Ground-state bootstrap of three planar rotors with nematic coupling

The angles φⱼ have period 2π, and nⱼ = −i ∂/∂φⱼ has no cut-off. H = n₁² + 2n₂² + n₃² + V, with
  V = −4 cos 2φ₁ − 4 cos 2φ₂ − 4 cos 2φ₃ − 4 cos(2φ₁ − 2φ₃) − 4 cos(2φ₁ − 2φ₂).
Bound the ground energy E₀ on both sides.

Bounds are rounded outwards (lower ones down, upper ones up). Gaps and growth factors come from the printed numbers.

The ground state is invariant under φ₃ → φ₃ + π, φ₂ → φ₂ + π, φ₁ → φ₁ + π and (φ₁, φ₂, φ₃) → (−φ₁, −φ₂, −φ₃). For an angle θ, write i[H, θ] = 2κm with [θ, m] = i, and V′ = i[m, V]. The stationarity of m sin tθ is the recursion 2κt⟨m cos tθ m⟩ = ⟨V′ sin tθ⟩ − ½κt³⟨cos tθ⟩. For instance, at t = 1:
  θ = 2φ₁: κ = 4, m = 0.5n₁, V′ = 4 sin 2φ₁ + 4 sin(2φ₁ − 2φ₃) + 4 sin(2φ₁ − 2φ₂)
    ⟨m cos θ m⟩ = 0.25 − 0.25⟨cos 2φ₁⟩ + 0.25⟨cos 2φ₂⟩ + 0.25⟨cos 2φ₃⟩ − 0.25⟨cos 4φ₁⟩ − 0.25⟨cos(4φ₁ − 2φ₃)⟩ − 0.25⟨cos(4φ₁ − 2φ₂)⟩
  θ = 2φ₁ − 2φ₃: κ = 8, m = 0.25n₁ − 0.25n₃, V′ = 2 sin 2φ₁ − 2 sin 2φ₃ + 4 sin(2φ₁ − 2φ₃) + 2 sin(2φ₁ − 2φ₂)
    ⟨m cos θ m⟩ = (2 + ⟨cos 2φ₁⟩ + ⟨cos 2φ₃⟩ − 4⟨cos(2φ₁ − 2φ₃)⟩ + ⟨cos(2φ₂ − 2φ₃)⟩ − ⟨cos(4φ₁ − 2φ₃)⟩ − ⟨cos(2φ₁ − 4φ₃)⟩ − 2⟨cos(4φ₁ − 4φ₃)⟩ − ⟨cos(4φ₁ − 2φ₂ − 2φ₃)⟩)/16
  θ = 2φ₁ − 2φ₂: κ = 12, m = (n₁ − 2n₂)/6, V′ = (4 sin 2φ₁ − 8 sin 2φ₂ + 4 sin(2φ₁ − 2φ₃) + 12 sin(2φ₁ − 2φ₂))/3
    ⟨m cos θ m⟩ = (3 + 2⟨cos 2φ₁⟩ + ⟨cos 2φ₂⟩ − 9⟨cos(2φ₁ − 2φ₂)⟩ + ⟨cos(2φ₂ − 2φ₃)⟩ − ⟨cos(4φ₁ − 2φ₂)⟩ − 2⟨cos(2φ₁ − 4φ₂)⟩ − ⟨cos(4φ₁ − 2φ₂ − 2φ₃)⟩ − 3⟨cos(4φ₁ − 4φ₂)⟩)/36

For a real periodic F, H is the local energy ε = (H exp F)/exp F plus a positive form in the operators ∂ⱼ − ∂ⱼF. Take
  F = 0.6 cos 2φ₁ + 0.4 cos 2φ₂ + 0.6 cos 2φ₃ + 0.2 cos(2φ₁ − 2φ₃) + 0.2 cos(2φ₁ − 2φ₂)
  ∂₁F = −1.2 sin 2φ₁ − 0.4 sin(2φ₁ − 2φ₃) − 0.4 sin(2φ₁ − 2φ₂)
  ∂₂F = −0.8 sin 2φ₂ + 0.4 sin(2φ₁ − 2φ₂)
  ∂₃F = −1.2 sin 2φ₃ + 0.4 sin(2φ₁ − 2φ₃)
  ε = −2.48 − 2.72 cos 2φ₁ − 1.28 cos 2φ₂ − 2.08 cos 2φ₃ + 0.72 cos 4φ₁ − 2.4 cos(2φ₁ − 2φ₃) − 1.6 cos(2φ₁ − 2φ₂) + 0.64 cos 4φ₂ − 0.16 cos(2φ₂ − 2φ₃) + 0.72 cos 4φ₃ + 0.48 cos(4φ₁ − 2φ₃) + 0.48 cos(4φ₁ − 2φ₂) + 0.48 cos(2φ₁ − 4φ₃) + 0.64 cos(2φ₁ − 4φ₂) + 0.16 cos(4φ₁ − 4φ₃) + 0.16 cos(4φ₁ − 2φ₂ − 2φ₃) + 0.24 cos(4φ₁ − 4φ₂)
A sum of squares proves ε ≥ −9.6, so E₀ ≥ −9.6.

At level L, an operator O combines products of up to L of V's exponentials, and of up to L − 1 with one nⱼ. Every state has ⟨O†O⟩ ≥ 0, and the ground state is stationary and has ⟨O†[H, O]⟩ ≥ 0 too. The least and greatest ⟨H⟩ that they allow bound E₀, by exactly checked semidefinite duals. The gap is from the lower bound to the best trial energy, relative to the energy gained from V, −E₀ ≈ 7.56.

L | operators | lower, from ⟨O†O⟩ alone | lower | upper | gap | seconds
1 | 14 | −9.15 | −8.66 | none | 0.15 | 0.1
2 | 78 | −7.72 | −7.577 | −3.76 | 0.0025 | 15

Trial states give E₀ ≤ −7.26 (a product state) and E₀ ≤ −7.558 (all |nⱼ| ≤ 13). With constraints left out at level 2:

restriction | lower | distance from the best trial energy grows by
no exponential multiplies an nⱼ | −7.84 | ×15
no new operator uses 2φ₁ − 2φ₂ | −7.602 | ×2.3
no new operator uses 2φ₃ | −7.631 | ×3.8

The constraints bound other means too. The last two columns are uncertified.

mean of | certified at level 2, with ⟨H⟩ ≤ the trial energy | an optimum of ⟨O†O⟩ ≥ 0 at level 1 | product state
cos(2φ₁ − 2φ₂) | [0.486, 0.523] | 0.55 | 0.44
cos(2φ₁ − 2φ₃) | [0.598, 0.620] | 0.63 | 0.55
cos 2φ₁ | [0.732, 0.749] | 0.74 | 0.76
cos 2φ₂ | [0.548, 0.593] | 0.61 | 0.58

Second-order perturbation theory gives −6.667, which is provably too high. The harmonic approximation min V + ½Σω, with min V ≈ −20 and ω ≈ 6.04, 9.37, 12.79, gives −5.9, which is provably too high.